Building the Kantorovich potential of three electrons on 6 sites of a Lieb lattice

A finite lattice model has three electrons, at most one per site. The sites are A (0,0), B (1,0), C (2,0), D (1,1), E (1,2), F (1,3):

  A B C
    D
    E
    F

The Coulomb pair energy 60/r is rounded to w = 60, 42, 30, 27, 20, 19 at squared distances r² = 1, 2, 4, 5, 9, 10. The mean occupations are ρ = A 0.4, B 0.6, C 0.4, D 0.8, E 0.6, F 0.2. A plan is a mixture of configurations (lists of occupied sites) with these means, and V is the least mean repulsion of any plan. No quantum state with these occupations has less.

The pair energies are
   B  C  D  E  F
A 60 30 42 27 19
B    60 60 30 20
C       42 27 19
D          60 30
E             60

Given any potential u on the sites, call a configuration's repulsion minus its sum of u its net energy. If c is the lowest of the 20 net energies, averaging gives V ≥ c + Σ u_i ρ_i. Start from the Hartree potential Σ_{j≠i} w_ij ρ_j, rounded: u = A 102, B 118, C 102, D 112, E 100, F 87. The lowest is ACF, with c = 68 − 102 − 102 − 87 = −223, so V ≥ −223 + 319.4 = 96.4.

If every lowest configuration has at most k electrons in a set S, but ρ(S) > k, raising u on S by δ gains δ(ρ(S) − k), until a fuller configuration ties. Each step scans many sets for an S with a large gain. It lists the configurations that are lowest, then one that ties with them soonest and its present net energy.
1. S = BD has ρ = 1.4 but gets none from ACF. BDF has 2 there, at 110 − 118 − 112 − 87 = −207, so δ = 16/2 = 8. Now u = (102, 126, 102, 120, 100, 87), c = −223, V ≥ 107.6.
2. S = DE has ρ = 1.4 but gets at most 1 from ACF, BDF. BDE has 2 there, at 150 − 126 − 120 − 100 = −196, so δ = 27. Now u = (102, 126, 102, 147, 127, 87), c = −250, V ≥ 118.4.
3. S = ABCD has ρ = 2.2 but gets 2 from BDE, BDF. ACD has 3 there, at 114 − 102 − 102 − 147 = −237, so δ = 13. Now u = (115, 139, 115, 160, 127, 87), c = −276, V ≥ 121.
4. S = AEF has ρ = 1.2 but gets 1 from ACD, BDE, BDF. ACE has 2 there, at 84 − 115 − 115 − 127 = −273, so δ = 3. Now u = (118, 139, 115, 160, 130, 90), c = −279, V ≥ 121.6.

The lowest configurations can now be mixed into ρ, and such a plan attains the bound:
probability | configuration | repulsion | sum of u
0.4 | BDE | 60 + 30 + 60 = 150 | 429
0.2 | ACD | 30 + 42 + 42 = 114 | 393
0.2 | ACE | 30 + 27 + 27 = 84 | 363
0.2 | BDF | 60 + 20 + 30 = 110 | 389
Hence V = 0.4·150 + 0.2·114 + 0.2·84 + 0.2·110 = 121.6, which is 37.68 below the mean field, Σ_{i<j} w_ij ρ_i ρ_j = 159.28. Relative to that 37.68, the gap was 67% initially, 37% after step 1, 8.5% after step 2 and 1.6% after step 3.

Other starting points would have given:
trial potential | u, rounded | lowest | V ≥ | gap
zero | 0, 0, 0, 0, 0, 0 | ACF | 68 | 142%
the Fermi–Amaldi potential, 2/3 of Σ_{j≠i} w_ij ρ_j | 68, 79, 68, 74, 66, 58 | ACF | 86.2 | 94%
the potential of ρ less the one unit of charge nearest the site (its own first) | 66, 94, 66, 100, 76, 45 | BDF | 114.8 | 18%